Handy–Bessis bounds for a superconducting island with Josephson energy 3 cos φ − 15 sin φ − 20 sin 2φ − 30 cos 3φ

A superconducting island has H = 4n² + V in units of its charging energy e²/2C, with V = 3 cos φ − 15 sin φ − 20 sin 2φ − 30 cos 3φ. The phase φ has period 2π, and n = −i d/dφ counts Cooper pairs, with no cut-off. V has a local minimum of −37.2 at φ ≈ −2.19; a local minimum of −32.6 at φ ≈ 0.205; a local minimum of −28.6 at φ ≈ 1.98; a local maximum of 1.45 at φ ≈ 1.10; a local maximum of 28.2 at φ ≈ 3.05; a local maximum of 62.1 at φ ≈ −1.00. Bound the lowest level, E₀.

Bounds, including derived ones, are rounded outwards (lower ones down, upper ones up). Widths come from the printed numbers, and keep two significant digits.

The lowest state has no node, so cₜ = ∫ψ cos tφ dφ and sₜ = ∫ψ sin tφ dφ are the moments of a positive measure. For a test function h, (H − E)h = R with
  R = −4h″ + (3 cos φ − 15 sin φ − 20 sin 2φ − 30 cos 3φ − E)h.
At E = E₀, ∫Rψ dφ = 0. Taking h = cos tφ and sin tφ gives
  −15cₜ₊₃ + 1.5cₜ₊₁ + [4t² − E]cₜ + 1.5cₜ₋₁ − 15cₜ₋₃ − 10sₜ₊₂ − 7.5sₜ₊₁ + 7.5sₜ₋₁ + 10sₜ₋₂ = 0
  10cₜ₊₂ + 7.5cₜ₊₁ − 7.5cₜ₋₁ − 10cₜ₋₂ − 15sₜ₊₃ + 1.5sₜ₊₁ + [4t² − E]sₜ + 1.5sₜ₋₁ − 15sₜ₋₃ = 0
With c₀ = 1, in terms of E, c₁, s₁, c₂, s₂ and s₃,
  c₃ = (−E + 3c₁ − 15s₁ − 20s₂)/30
  s₄ = (−45 − 2E − 54c₁ − 6s₁ − 6Es₁ + 45c₂ + 59s₂)/90
  c₄ = (3 + 8c₁ − 2Ec₁ − 20s₁ − 27c₂ − 15s₂ − 20s₃)/30
  s₅ = (−108 − 3E − 49c₁ − 8Ec₁ + 73s₁ − 108c₂ + 72s₂ − 12Es₂ − 62s₃)/180
  c₅ = (900 + 31E − 1323c₁ + 1335s₁ + 120Es₁ + 1980c₂ − 180Ec₂ − 1360s₂ − 1350s₃)/2700

Their Toeplitz matrix must be positive. Where that fails, some h has R > 0, which the integral above forbids at E₀. The table has the best bounds found as more moments are used, each with an exactly checked h. Diagonalization guides the search for E. The interval's width is relative to the first excitation energy, E₁ − E₀ ≈ 0.407.

moments up to | matrix size | E₀ | width | seconds
harmonic 4 | 5 | [−35.55, 29.10] | 160 | 0.04
harmonic 6 | 7 | [−22.74, 2.87] | 63 | 0.04
harmonic 8 | 9 | [−18.10, −10.22] | 19 | 0.06
harmonic 10 | 11 | [−15.65, −13.90] | 4.3 | 0.09
harmonic 12 | 13 | [−14.53, −14.28] | 0.61 | 0.1
harmonic 14 | 15 | [−14.409, −14.387] | 0.054 | 0.2
harmonic 16 | 17 | [−14.4000, −14.3957] | 0.011 | 0.2
harmonic 20 | 21 | [−14.3978465, −14.3978393] | 1.8×10⁻⁵ | 0.5
harmonic 24 | 25 | [−14.397842907, −14.397842856] | 1.3×10⁻⁷ | 0.8

Let E* be the lowest level for V = 1.5 cos φ − 15 sin φ − 20 sin 2φ − 30 cos 3φ. With test functions h,
  R = −4h″ + (1.5 cos φ − 15 sin φ − 20 sin 2φ − 30 cos 3φ − E)h
  −15cₜ₊₃ + 0.75cₜ₊₁ + [4t² − E]cₜ + 0.75cₜ₋₁ − 15cₜ₋₃ − 10sₜ₊₂ − 7.5sₜ₊₁ + 7.5sₜ₋₁ + 10sₜ₋₂ = 0
  10cₜ₊₂ + 7.5cₜ₊₁ − 7.5cₜ₋₁ − 10cₜ₋₂ − 15sₜ₊₃ + 0.75sₜ₊₁ + [4t² − E]sₜ + 0.75sₜ₋₁ − 15sₜ₋₃ = 0
  c₃ = (−2E + 3c₁ − 30s₁ − 40s₂)/60
  s₄ = (−90 − 4E − 114c₁ − 12s₁ − 12Es₁ + 90c₂ + 109s₂)/180
  c₄ = (3 + 16c₁ − 4Ec₁ − 40s₁ − 57c₂ − 30s₂ − 40s₃)/60
Moments up to harmonic 24 put E* in [−15.293992841, −15.293992821], and E* − E₀ in [−0.896149985, −0.896149914].